From DQG towards DQG+T1+T2, one inequality at a time: singlet BeZn, (4e, 8o)

The bond length is set to 2.81 Å. H is the Coulomb Hamiltonian of 4 electrons in the 8 natural orbitals of a ¹A₁ CASSCF/cc-pVDZ solution, with 15 inner orbitals (8 a₁, 1 a₂, 3 b₁, 3 b₂) kept full. This finite model is defined by its integrals in double precision, and its lower bounds say nothing about the continuum.

Orbitals (C2v labels; main atomic weights):
1 (a₁): σ; Zn 4s 81%, Be 2s 17%
2 (a₁): σ*; Be 2s 81%, Zn 4s 16%
3 (a₁): σ; Be 2p 62%, Zn 4p 34%
4 (b₁), 5 (b₂): Be 2pπ
6 (b₁), 7 (b₂): Zn 4pπ
8 (a₁): σ*; Zn 4p 59%, Be 2p 34%

The determinant Φ with occupations |22000000⟩ lies at −1792.4080 hartree. E is H's lowest singlet eigenvalue, in millihartree (mEh) from there, and −E will be called the correlation energy. Starting from the DQG lower bound, how much does each short violated inequality of type T1 or T2 buy?

Energy bounds are rounded outwards (lower ones down, upper ones up). The gaps and percentages that follow come from the printed numbers.

⟨H⟩ is linear in the one- and two-electron density matrices (the moments), so its minimum under conditions that every state obeys is a lower bound, here certified in interval arithmetic. The minimizing moments are called the optimum. With annihilators a, occupations n = a†a and their total N, ⟨B†B⟩ ≥ 0 for any linear combination B of monomials aa (D), a†a† (Q) or a†a (G). For aaa (T1) or a†aa (T2), the three-electron terms cancel in ⟨B†B + BB†⟩ ≥ 0. The moments are spin-invariant, and obey the sum rules ⟨X(N − 4)⟩ = ⟨XS_z⟩ = 0 for X = 1 or a†a.

Full CI (104 ¹A₁ functions) gives a state Ψ with the leading weights |22000000⟩ 0.844, |20200000⟩ 0.031, |20020000⟩ 0.022, |20002000⟩ 0.022, |11100001⟩ 0.011, |02000200⟩ 0.0078 and occupations 1.890, 1.786, 0.092, 0.068, 0.068, 0.038, 0.038, 0.021. Ψ proves E ≤ −75.4179 and is numerically exact, so a lower bound's gap to that is its own slack. DQG gives E ≥ −78.98, a gap of 4.7% of the correlation energy, and DQG+T1+T2 gives E ≥ −75.5189 (0.13%, in 1.3 s). Each step below finds a few monomials that expose a violation in the last optimum, imposes the condition on all their combinations (a small block of its matrix), and minimizes again. Progress is given as a share of the way from DQG to DQG+T1+T2. Moments are uncertified, and those of the DQG optimum include the occupations 1.876, 1.775, 0.106, 0.070, 0.070, 0.040, 0.040, 0.023.

Step 1. The optimum violates T2 on orbitals 1, 3 [σ] and 8 [σ*]. Take B₁ = a†₈↓a₈↑a₁↑ and B₂ = a†₃↓a₃↑a₁↑ (braces are anticommutators).
rounded mean of | Ψ | DQG
{B₁†, B₁} = n₁↑n₈↑(1−n₈↓) + (1−n₁↑)(1−n₈↑)n₈↓ = n₈↓ + n₁↑n₈↑ − n₁↑n₈↓ − n₈↑n₈↓ | 0.0092 | 0.0082
{B₂†, B₂} = n₁↑n₃↑(1−n₃↓) + (1−n₁↑)(1−n₃↑)n₃↓ | 0.0033 | −0.0004
{B₁†, B₂} = [n₁↑ + (1−n₁↑)]a†₃↓a†₈↑a₈↓a₃↑ = a†₃↓a†₈↑a₈↓a₃↑ | −0.0050 | −0.0035
The last column's −0.0004 for B₂ is already impossible, and the cross term makes it worse. For B = B₁ + 2B₂, ⟨B†B + BB†⟩ = 0.0082 − 4×0.0004 − 4×0.0035 = −0.0074, against 0.0024 in Ψ. Then E ≥ −78.92, up by 0.06, and 1.7% of the way.

Step 2. The optimum violates T2 on orbitals 1 [σ], 4 [Be 2pπ] and 6 [Zn 4pπ]. Take B₁ = a†₆↓a₄↑a₁↑ and B₂ = a†₄↓a₄↑a₁↑.
rounded mean of | Ψ | after step 1
{B₁†, B₁} = n₁↑n₄↑(1−n₆↓) + (1−n₁↑)(1−n₄↑)n₆↓ = n₆↓ + n₁↑n₄↑ − n₁↑n₆↓ − n₄↑n₆↓ | 0.0363 | 0.0319
{B₂†, B₂} = n₁↑n₄↑(1−n₄↓) + (1−n₁↑)(1−n₄↑)n₄↓ | 0.0026 | 0.0021
{B₁†, B₂} = −[n₁↑n₄↑ − (1−n₁↑)(1−n₄↑)]a†₄↓a₆↓ = (1 − n₁↑ − n₄↑)a†₄↓a₆↓ | 0.0088 | 0.0101
In the last column the cross term's size exceeds the Cauchy–Schwarz limit √(0.0319×0.0021) = 0.0082. For B = B₁ − 3B₂, ⟨B†B + BB†⟩ = 0.0319 + 9×0.0021 − 6×0.0101 = −0.0098, against 0.0069 in Ψ. Then E ≥ −78.91, up by 0.01, and 2.0% of the way.

Step 3. The optimum violates T2 on orbitals 1 [σ], 5 [Be 2pπ] and 7 [Zn 4pπ]. Take B₁ = a†₇↓a₅↑a₁↑ and B₂ = a†₅↓a₅↑a₁↑.
rounded mean of | Ψ | after step 2
{B₁†, B₁} = n₁↑n₅↑(1−n₇↓) + (1−n₁↑)(1−n₅↑)n₇↓ = n₇↓ + n₁↑n₅↑ − n₁↑n₇↓ − n₅↑n₇↓ | 0.0363 | 0.0311
{B₂†, B₂} = n₁↑n₅↑(1−n₅↓) + (1−n₁↑)(1−n₅↑)n₅↓ | 0.0026 | 0.0017
{B₁†, B₂} = −[n₁↑n₅↑ − (1−n₁↑)(1−n₅↑)]a†₅↓a₇↓ = (1 − n₁↑ − n₅↑)a†₅↓a₇↓ | −0.0088 | −0.0101
In the last column the cross term's size exceeds the Cauchy–Schwarz limit √(0.0311×0.0017) = 0.0073. For B = B₁ + 3B₂, ⟨B†B + BB†⟩ = 0.0311 + 9×0.0017 − 6×0.0101 = −0.0142, against 0.0069 in Ψ. Then E ≥ −78.88, up by 0.03, and 2.9% of the way.

Step 4. The optimum violates T2 on orbitals 1 [σ], 2 [σ*], 3 [σ] and 8 [σ*]. Take B₁ = a†₁↓a₃↑a₂↑, B₂ = a†₈↓a₈↑a₁↑ and B₃ = a†₃↓a₃↑a₁↑, with {B₁†, B₂} = 0.
rounded mean of | Ψ | after step 3
{B₁†, B₁} = (1−n₁↓)n₂↑n₃↑ + n₁↓(1−n₂↑)(1−n₃↑) = n₁↓ − n₁↓n₂↑ − n₁↓n₃↑ + n₂↑n₃↑ | 0.0563 | 0.0509
{B₂†, B₂} = n₁↑n₈↑(1−n₈↓) + (1−n₁↑)(1−n₈↑)n₈↓ | 0.0092 | 0.0081
{B₃†, B₃} = n₁↑n₃↑(1−n₃↓) + (1−n₁↑)(1−n₃↑)n₃↓ | 0.0033 | 0.0016
{B₁†, B₃} = −[n₃↑ + (1−n₃↑)]a†₂↑a†₃↓a₁↓a₁↑ = −a†₂↑a†₃↓a₁↓a₁↑ | −0.0016 | −0.0089
{B₂†, B₃} = [n₁↑ + (1−n₁↑)]a†₃↓a†₈↑a₈↓a₃↑ = a†₃↓a†₈↑a₈↓a₃↑ | −0.0050 | −0.0036
For B = B₁ + 2B₂ + 4B₃, the last column gives ⟨B†B + BB†⟩ = 0.0509 + 4×0.0081 + 16×0.0016 − 8×0.0089 − 16×0.0036 = −0.0199, against 0.0531 in Ψ. Then E ≥ −78.81, up by 0.07, and 4.9% of the way.

Step 5. The optimum violates T2 on orbitals 2 [σ*], 3 [σ] and 8 [σ*]. Take B₁ = a†₃↓a₃↑a₂↑ and B₂ = a†₈↓a₈↑a₂↑.
rounded mean of | Ψ | after step 4
{B₁†, B₁} = n₂↑n₃↑(1−n₃↓) + (1−n₂↑)(1−n₃↑)n₃↓ = n₃↓ + n₂↑n₃↑ − n₂↑n₃↓ − n₃↑n₃↓ | 0.0094 | 0.0078
{B₂†, B₂} = n₂↑n₈↑(1−n₈↓) + (1−n₂↑)(1−n₈↑)n₈↓ | 0.0033 | 0.0009
{B₁†, B₂} = [n₂↑ + (1−n₂↑)]a†₃↑a†₈↓a₈↑a₃↓ = a†₃↑a†₈↓a₈↑a₃↓ | −0.0050 | −0.0036
In the last column the cross term's size exceeds the Cauchy–Schwarz limit √(0.0078×0.0009) = 0.0026. For B = B₁ + 2B₂, ⟨B†B + BB†⟩ = 0.0078 + 4×0.0009 − 4×0.0036 = −0.0030, against 0.0026 in Ψ. Then E ≥ −78.79, up by 0.02, and 5.5% of the way.

Step 6. The optimum violates T2 on orbitals 1 [σ], 2 [σ*], 3 [σ] and 8 [σ*]. Take B₁ = a†₁↓a₃↑a₂↑, B₂ = a†₈↓a₃↑a₁↑, B₃ = a†₃↓a₃↑a₂↑ and B₄ = a†₁↓a₃↑a₁↑.
rounded mean of | Ψ | after step 5
{B₁†, B₁} = (1−n₁↓)n₂↑n₃↑ + n₁↓(1−n₂↑)(1−n₃↑) = n₁↓ − n₁↓n₂↑ − n₁↓n₃↑ + n₂↑n₃↑ | 0.0563 | 0.0504
{B₂†, B₂} = n₁↑n₃↑(1−n₈↓) + (1−n₁↑)(1−n₃↑)n₈↓ | 0.0340 | 0.0341
{B₃†, B₃} = n₂↑n₃↑(1−n₃↓) + (1−n₂↑)(1−n₃↑)n₃↓ | 0.0094 | 0.0085
{B₄†, B₄} = n₁↑(1−n₁↓)n₃↑ + (1−n₁↑)n₁↓(1−n₃↑) | 0.0142 | 0.0084
{B₁†, B₂} = −[n₃↑ + (1−n₃↑)]a†₂↑a†₈↓a₁↓a₁↑ = −a†₂↑a†₈↓a₁↓a₁↑ | −0.0015 | 0.0028
{B₁†, B₃} = −[n₂↑n₃↑ − (1−n₂↑)(1−n₃↑)]a†₃↓a₁↓ = (1 − n₂↑ − n₃↑)a†₃↓a₁↓ | 0.0024 | 0.0072
{B₁†, B₄} = [(1−n₁↓)n₃↑ − n₁↓(1−n₃↑)]a†₂↑a₁↑ = −(n₁↓ − n₃↑)a†₂↑a₁↑ | 0.0165 | 0.0107
{B₂†, B₃} = −[n₃↑ + (1−n₃↑)]a†₁↑a†₃↓a₈↓a₂↑ = −a†₁↑a†₃↓a₈↓a₂↑ | −0.0138 | −0.0126
{B₂†, B₄} = −[n₁↑n₃↑ − (1−n₁↑)(1−n₃↑)]a†₁↓a₈↓ = (1 − n₁↑ − n₃↑)a†₁↓a₈↓ | −0.0001 | −0.0024
{B₃†, B₄} = [n₃↑ + (1−n₃↑)]a†₁↓a†₂↑a₃↓a₁↑ = a†₁↓a†₂↑a₃↓a₁↑ | −0.0001 | −0.0030
For B = B₁ − B₂ − 2B₃ − 2B₄, the last column gives ⟨B†B + BB†⟩ = 0.0504 + 0.0341 + 4×0.0085 + 4×0.0084 − 2×0.0028 − 4×0.0072 − 4×0.0107 − 4×0.0126 − 4×0.0024 − 8×0.0030 = −0.0091, against 0.0557 in Ψ. Then E ≥ −78.77, up by 0.02, and 6.1% of the way.

Step 7. The optimum violates T2 on orbitals 1 [σ], 2 [σ*] and 3 [σ]. Take B₁ = a†₂↓a₃↑a₁↑, B₂ = a†₁↓a₃↑a₂↑, B₃ = a†₂↓a₂↑a₁↑ and B₄ = a†₃↓a₃↑a₁↑.
rounded mean of | Ψ | after step 6
{B₁†, B₁} = n₁↑(1−n₂↓)n₃↑ + (1−n₁↑)n₂↓(1−n₃↑) = n₂↓ − n₁↑n₂↓ + n₁↑n₃↑ − n₂↓n₃↑ | 0.0581 | 0.0543
{B₂†, B₂} = (1−n₁↓)n₂↑n₃↑ + n₁↓(1−n₂↑)(1−n₃↑) | 0.0563 | 0.0499
{B₃†, B₃} = n₁↑n₂↑(1−n₂↓) + (1−n₁↑)(1−n₂↑)n₂↓ | 0.0032 | 0.0053
{B₄†, B₄} = n₁↑n₃↑(1−n₃↓) + (1−n₁↑)(1−n₃↑)n₃↓ | 0.0033 | 0.0028
{B₁†, B₂} = −[n₃↑ + (1−n₃↑)]a†₁↑a†₁↓a₂↓a₂↑ = −a†₁↑a†₁↓a₂↓a₂↑ | −0.0229 | −0.0209
{B₁†, B₃} = [n₁↑(1−n₂↓) − (1−n₁↑)n₂↓]a†₃↑a₂↑ = (n₁↑ − n₂↓)a†₃↑a₂↑ | 0.0000 | 0.0041
{B₁†, B₄} = −[n₁↑n₃↑ − (1−n₁↑)(1−n₃↑)]a†₃↓a₂↓ = (1 − n₁↑ − n₃↑)a†₃↓a₂↓ | 0.0000 | −0.0034
{B₂†, B₃} = −[n₂↑ + (1−n₂↑)]a†₂↓a†₃↑a₁↓a₁↑ = −a†₂↓a†₃↑a₁↓a₁↑ | 0.0016 | 0.0066
{B₂†, B₄} = −[n₃↑ + (1−n₃↑)]a†₂↑a†₃↓a₁↓a₁↑ = −a†₂↑a†₃↓a₁↓a₁↑ | −0.0016 | −0.0066
{B₃†, B₄} = [n₁↑ + (1−n₁↑)]a†₂↑a†₃↓a₃↑a₂↓ = a†₂↑a†₃↓a₃↑a₂↓ | 0.0017 | 0.0016
For B = B₁ + B₂ − 2B₃ + 3B₄, the last column gives ⟨B†B + BB†⟩ = 0.0543 + 0.0499 + 4×0.0053 + 9×0.0028 − 2×0.0209 − 4×0.0041 − 6×0.0034 − 4×0.0066 − 6×0.0066 − 12×0.0016 = −0.0132, against 0.0747 in Ψ. Then E ≥ −78.76, up by 0.01, and 6.4% of the way.

Step 8. The optimum violates T2 on orbitals 2 [σ*], 4 [Be 2pπ] and 6 [Zn 4pπ]. Take B₁ = a†₄↓a₄↑a₂↑ and B₂ = a†₆↓a₆↑a₂↑.
rounded mean of | Ψ | after step 7
{B₁†, B₁} = n₂↑n₄↑(1−n₄↓) + (1−n₂↑)(1−n₄↑)n₄↓ = n₄↓ + n₂↑n₄↑ − n₂↑n₄↓ − n₄↑n₄↓ | 0.00375 | 0.00422
{B₂†, B₂} = n₂↑n₆↑(1−n₆↓) + (1−n₂↑)(1−n₆↑)n₆↓ | 0.00259 | 0.00227
{B₁†, B₂} = [n₂↑ + (1−n₂↑)]a†₄↑a†₆↓a₆↑a₄↓ = a†₄↑a†₆↓a₆↑a₄↓ | −0.00301 | −0.00343
In the last column the cross term's size exceeds the Cauchy–Schwarz limit √(0.00422×0.00227) = 0.00310. For B = 2B₁ + 3B₂, ⟨B†B + BB†⟩ = 4×0.00422 + 9×0.00227 − 12×0.00343 = −0.00385, against 0.00219 in Ψ. Then E ≥ −78.75, up by 0.01, and 6.6% of the way.

Some later steps, taken in the same way:
step | type | the block's lowest eigenvalue | E ≥ | of the way | gap over −E
10 | T2 | −0.00077 | −78.73 | 7.2% | 4.4%
15 | T2 | −0.00048 | −78.65 | 9.5% | 4.3%
20 | T2 | −0.00036 | −78.65 | 9.5% | 4.3%
28 | T2 | −0.000059 | −78.61 | 11% | 4.2%

At step 10, withdrawing the block of step 1, 2, 3, 4, 5, 6, 7 or 8 would cost under 0.01, under 0.01, under 0.01, 0.01, 0.02, 0.02, 0.02 or under 0.01 mEh. After step 28 the search finds nothing more to add. After step 28, the whole matrices still have an eigenvalue of −0.0078 in T1 and −0.015 in T2.